The 3pσ level of FeH²⁶⁺ at R = 1.2 bohr

An electron in ℝ³ has H = −½Δ − 26/r_A − 1/r_B in atomic units, with A and B fixed 1.2 apart. In ξ = (r_A+r_B)/1.2 and η = (r_B−r_A)/1.2, 3pσ has axial angular momentum m = 0, one node in ξ and one node in η. We enclose the 3pσ eigenvalue E.

Bounds are rounded outwards (lower ones down, upper ones up). Gaps and percentages come from the printed numbers, unless stated otherwise.

At R = 0 the level is the 3p state of charge 27, at −81/2. 2sσ and 3pσ never cross, so at large R they end at −169/2 (n = 2 on A) and −338/9 (n = 3 on A), 3pσ with parabolic numbers n₁ = 1, n₂ = 1. The multipole series −338/9 − 1/R + 9/(169R³) estimates −38.3581, without proof.

With E = −(25/18)p², 2r_Ar_B(H−E) splits into
X = −∂(ξ²−1)∂ + p²(ξ²−1) − 32.4ξ on ξ > 1 and Y = −∂(1−η²)∂ + p²(1−η²) − 30η on |η| < 1.
Let α be X's second eigenvalue, and β Y's second. Both grow with p, and they cancel at the p of 3pσ. So any p and λ with α ≥ λ ≥ −β prove E ≥ −(25/18)p², and the reverse inequalities prove the reverse.

For a lower bound take p = 5.28 and λ = −5, and put ν = 32.4/2p = 135/44 and x = 10.56(ξ−1). Expand in Laguerre functions, f = e^(−x/2) Σ cₖLₖ(x). X is the diagonal 21.12(k+1/2) − ν(ν−1) − 32.4, plus D†D with D = x d/dx + x/2 − 91/44. D†D is a sum of squares that link neighbouring k. Dropping the squares that reach k ≥ 3 can only lower X + 5. It leaves a diagonal tail ≥ 40.1 and this form, exact in the proof and rounded here:
−23.19c₀² − 2.066c₁² + 19.05c₂² + (2.068c₀ + c₁)² + (1.068c₁ + 2c₂)².
Gaussian elimination, here and below on the exact form, gives the pivots −18.9 (c₀), 0.302 (c₁), 7.93 (c₂). Each negative one counts an eigenvalue under λ, and with one negative pivot, α ≥ −5.

On series Σ (2l+1)uₗPₗ(η) of Legendre polynomials, Y − 5 has the form Σ [(2l+1)(l²+l−35)uₗ² + 30(l+1)(uₗ−uₗ₊₁)² + 27.8784(l+1)(l+2)(uₗ−uₗ₊₂)²/(2l+3)]. Dropping the squares that reach l ≥ 9 leaves a tail ≥ 55 and this symmetric 9×9 band matrix:
l | diagonal | to l+1 | to l+2 | pivot
0 | 13.59 | −30 | −18.59 | 13.6
1 | 24.45 | −60 | −33.45 | −41.8
2 | 71.38 | −90 | −47.79 | 290
3 | 144.4 | −120 | −61.95 | 171
4 | 258.8 | −150 | −76.03 | 165
5 | 427.0 | −180 | −90.07 | 176
6 | 661.1 | −210 | −104.1 | 212
7 | 855.1 | −240 | – | 238
8 | 973.1 | – | – | 213
With one negative pivot, β ≥ 5 and E ≥ −(25/18)(5.28)² ≥ −38.72.

For an upper bound keep every square, but set the coefficients with k ≥ 3 or l ≥ 9 to zero, which can only raise α and β. At p = 5.25, λ = −5.1 and ν = 108/35, X + 5.1 gives
−23.24c₀² − 2.236c₁² + 18.76c₂² + (2.086c₀ + c₁)² + (1.086c₁ + 2c₂)² + (0.08571c₂)²,
with pivots −18.9 (c₀), 0.173 (c₁), −4.45 (c₂), so α < −5.1. Y − 5.1 gives Σ [(2l+1)(l²+l−35.1)uₗ² + 30(l+1)(uₗ−uₗ₊₁)² + 27.5625(l+1)(l+2)(uₗ−uₗ₊₂)²/(2l+3)]:
l | diagonal | to l+1 | to l+2 | pivot
0 | 13.28 | −30 | −18.38 | 13.3
1 | 23.78 | −60 | −33.08 | −44.0
2 | 70.13 | −90 | −47.25 | 279
3 | 142.6 | −120 | −61.25 | 167
4 | 256.5 | −150 | −75.17 | 159
5 | 424.2 | −180 | −89.05 | 162
6 | 657.8 | −210 | −102.9 | 166
7 | 969.3 | −240 | – | 143
8 | 1371 | – | – | −194
With 2 negative pivots, β < 5.1 and E < −38.28.

Keeping N Laguerre and L Legendre terms, and tuning p, gives these bounds on E. The spreads are the distances between the two bounds on α, and on β, at the true p.
N | L | α spread | β spread | lower | upper | gap/(−E) | time
0 | 0 | – | – | −146 | none | – | 5 ms
3 | 3 | 6×10⁻⁵ | 45 | −101 | −21 | 209% | 7 ms
3 | 5 | 6×10⁻⁵ | 11 | −48.8 | −32.8 | 42% | 7 ms
3 | 7 | 6×10⁻⁵ | 3 | −41.8 | −37.6 | 11% | 7 ms
3 | 9 | 6×10⁻⁵ | 0.2 | −38.53 | −38.33 | 0.52% | 8 ms
3 | 11 | 6×10⁻⁵ | 0.002 | −38.3630 | −38.3602 | 0.0073% | 7 ms
3 | 13 | 6×10⁻⁵ | 1×10⁻⁵ | −38.360562 | −38.360473 | 0.00023% | 8 ms
4 | 15 | 2×10⁻⁷ | 4×10⁻⁸ | −38.36048797 | −38.36048768 | 7.6×10⁻⁷% | 8 ms
The first row, with no squares, solves 6p + 16.2/p − 262.44/p² = 60.4. With long cuts but one whole group of squares omitted, the bound is −90.2 without 30(1−η) (135% too low), −69.9 without p²(1−η²) (82% too low) and −40.8 without D†D (6.4% too low). The estimate −38.3581 was 0.0062% too high.

Uncertified, the eigenfunctions of X and Y for 3pσ have ⟨ξ⟩ = 1.300, ⟨ξ²⟩ = 1.745, ⟨η⟩ = 0.733 and ⟨η²⟩ = 0.573. So ⟨1/r_A⟩ = (5/3)(1.300 + 0.733)/(1.745 − 0.573) = 2.89, ⟨1/r_B⟩ = (5/3)(1.300 − 0.733)/(1.745 − 0.573) = 0.806. Their unrounded values give ⟨−½Δ⟩ = 37.6 and, by the virial theorem, dE/dR = 0.63.

Going through the united atom's n = 3 shell, cuts that reach a gap of 0.01% before rounding give:
level | ξ, η nodes | p | N | L | E
3sσ | 2, 0 | 5.2 | 4 | 10 | [−38.200, −38.199]
3pσ | 1, 1 | 5.3 | 3 | 11 | [−38.363, −38.360]
3pπ | 1, 0 | 5.2 | 3 | 10 | [−38.270, −38.268]
3dσ | 0, 2 | 5.3 | 3 | 13 | [−38.712, −38.711]
3dπ | 0, 1 | 5.3 | 3 | 11 | [−38.493, −38.491]
3dδ | 0, 0 | 5.3 | 2 | 9 | [−38.363, −38.359]
This proves 3dσ < 3dπ < (3pσ, 3dδ, overlapping) < 3pπ < 3sσ.